Three strictly correlated electrons in a dot of 14 squares

In the continuous plane, the density ρ is constant on unit squares, listed with their lowest corners: A (0,0) 0.3, B (0,1) 0.4, C (1,1) 0.2, D (0,2) 0.4, E (1,2) 0.2, F (2,2) 0.2, G (3,2) 0.1, H (1,3) 0.3, J (2,3) 0.2, K (3,3) 0.1, L (2,4) 0.2, M (3,4) 0.1, P (2,5) 0.2, Q (3,5) 0.1. Pairs at distance d repel with w = 1/d. V is the least mean repulsion of any plan, a joint distribution of the 3 positions with density ρ.

Bounds on V are rounded outwards (lower ones down, upper ones up). Gaps come from the printed numbers.

With ∫rρ = (5, 8.4) and ∫r²ρ = 41.80, the mean d² of a pair is at most (41.80 − 95.56/3) ≈ 9.95, which would need a fixed centre of mass. As w is falling and convex in d², V ≥ 0.951.

A plan on cell centres becomes a continuous one, with the same distances, when all particles slide together across their cells. This one gives V ≤ 1.187:
probability | cells | d² | repulsion, rounded
0.2 | ADJ | 4, 13, 5 | 0.500 + 0.277 + 0.447 = 1.224
0.1 | AEL | 5, 20, 5 | 0.447 + 0.224 + 0.447 = 1.118
0.1 | BEM | 2, 18, 8 | 0.707 + 0.236 + 0.354 = 1.297
0.1 | BFP | 5, 20, 9 | 0.447 + 0.224 + 0.333 = 1.004
0.1 | BGH | 10, 5, 5 | 0.316 + 0.447 + 0.447 = 1.210
0.1 | BHK | 5, 13, 4 | 0.447 + 0.277 + 0.500 = 1.224
0.1 | CDL | 2, 10, 8 | 0.707 + 0.316 + 0.354 = 1.377
0.1 | CHQ | 4, 20, 8 | 0.500 + 0.224 + 0.354 = 1.078
0.1 | DFP | 4, 13, 9 | 0.500 + 0.277 + 0.333 = 1.110

For a lower bound, take any plan and round each coordinate up or down at random, independently and without bias, to a mesh of spacing h. That adds a variance of h²/6 on average, so if w″ ≤ κ the repulsion rises by at most κh²/6 for each pair and axis, or κh² in all. Lowering 1/d to (3c² − d²)/(2c³) for d < c makes κ = 2/c³. Whatever the plan, each cell's weight goes equally to its corners, giving node occupations m. So for any potential u on the nodes, the rounded plan costs at least the mesh bound, Σmu + min(repulsion − Σu), minimized over all their configurations. For h = 1 and c = 2.6, with an optimal u rounded:
y = 0, x = 0, 1: m = 0.075, 0.075; u = 0.107, 0.166
y = 1, x = 0, 1, 2: m = 0.175, 0.225, 0.05; u = 0.254, 0.349, 0.307
y = 2, x = 0, 1, 2, 3, 4: m = 0.2, 0.3, 0.15, 0.075, 0.025; u = 0.347, 0.461, 0.458, 0.311, 0.176
y = 3, x = 0, 1, 2, 3, 4: m = 0.1, 0.225, 0.225, 0.15, 0.05; u = 0.333, 0.48, 0.492, 0.387, 0.192
y = 4, x = 1, 2, 3, 4: m = 0.075, 0.175, 0.15, 0.05; u = 0.344, 0.392, 0.305, 0.145
y = 5, x = 2, 3, 4: m = 0.1, 0.15, 0.05; u = 0.227, 0.168, 0.07
y = 6, x = 2, 3, 4: m = 0.05, 0.075, 0.025; u = 0.081, 0.054, 0
Rounded down, Σmu is 0.9894 and the minimum is 0.0406, with particles at (0, 0), (2, 3) and (2, 3).

Finer meshes, with upper bounds from sliding plans across cells of side h (the best of which stands for V in gap/V), give
h | nodes | c | mesh bound | κh², rounded up | V ≥ | V ≤ | gap/V | time
1 | 25 | 2.6 | 1.030 | 0.114 | 0.916 | 1.187 | 24% | 0.03 s
1/2 | 77 | 2.3 | 1.087 | 0.042 | 1.045 | 1.138 | 8.3% | 0.09 s
1/3 | 157 | 2.2 | 1.100 | 0.021 | 1.079 | 1.128 | 4.4% | 0.5 s
1/4 | 265 | 2.1 | 1.1091 | 0.0135 | 1.0956 | 1.1245 | 2.6% | 2 s

Averages over the finest plan (uncertified):
one electron in | the others' centre | nearest neighbour
A, around (0.5, 0.5) | (1.9, 3.2) | 2.2
B, around (0.5, 1.5) | (2.5, 3.8) | 2.2
C, around (1.5, 1.5) | (1.7, 3.4) | 2.0
D, around (0.5, 2.5) | (2.1, 2.7) | 2.1
E, around (1.5, 2.5) | (1.5, 2.8) | 2.1
F, around (2.5, 2.5) | (1.3, 3.5) | 2.1
G, around (3.5, 2.5) | (1.0, 2.7) | 2.4
H, around (1.5, 3.5) | (2.1, 2.5) | 2.2
J, around (2.5, 3.5) | (1.0, 2.0) | 2.2
K, around (3.5, 3.5) | (0.9, 2.1) | 2.5
L, around (2.5, 4.5) | (0.9, 1.8) | 2.6
M, around (3.5, 4.5) | (1.0, 2.0) | 2.7
P, around (2.5, 5.5) | (1.4, 2.3) | 2.9
Q, around (3.5, 5.5) | (1.3, 2.3) | 2.9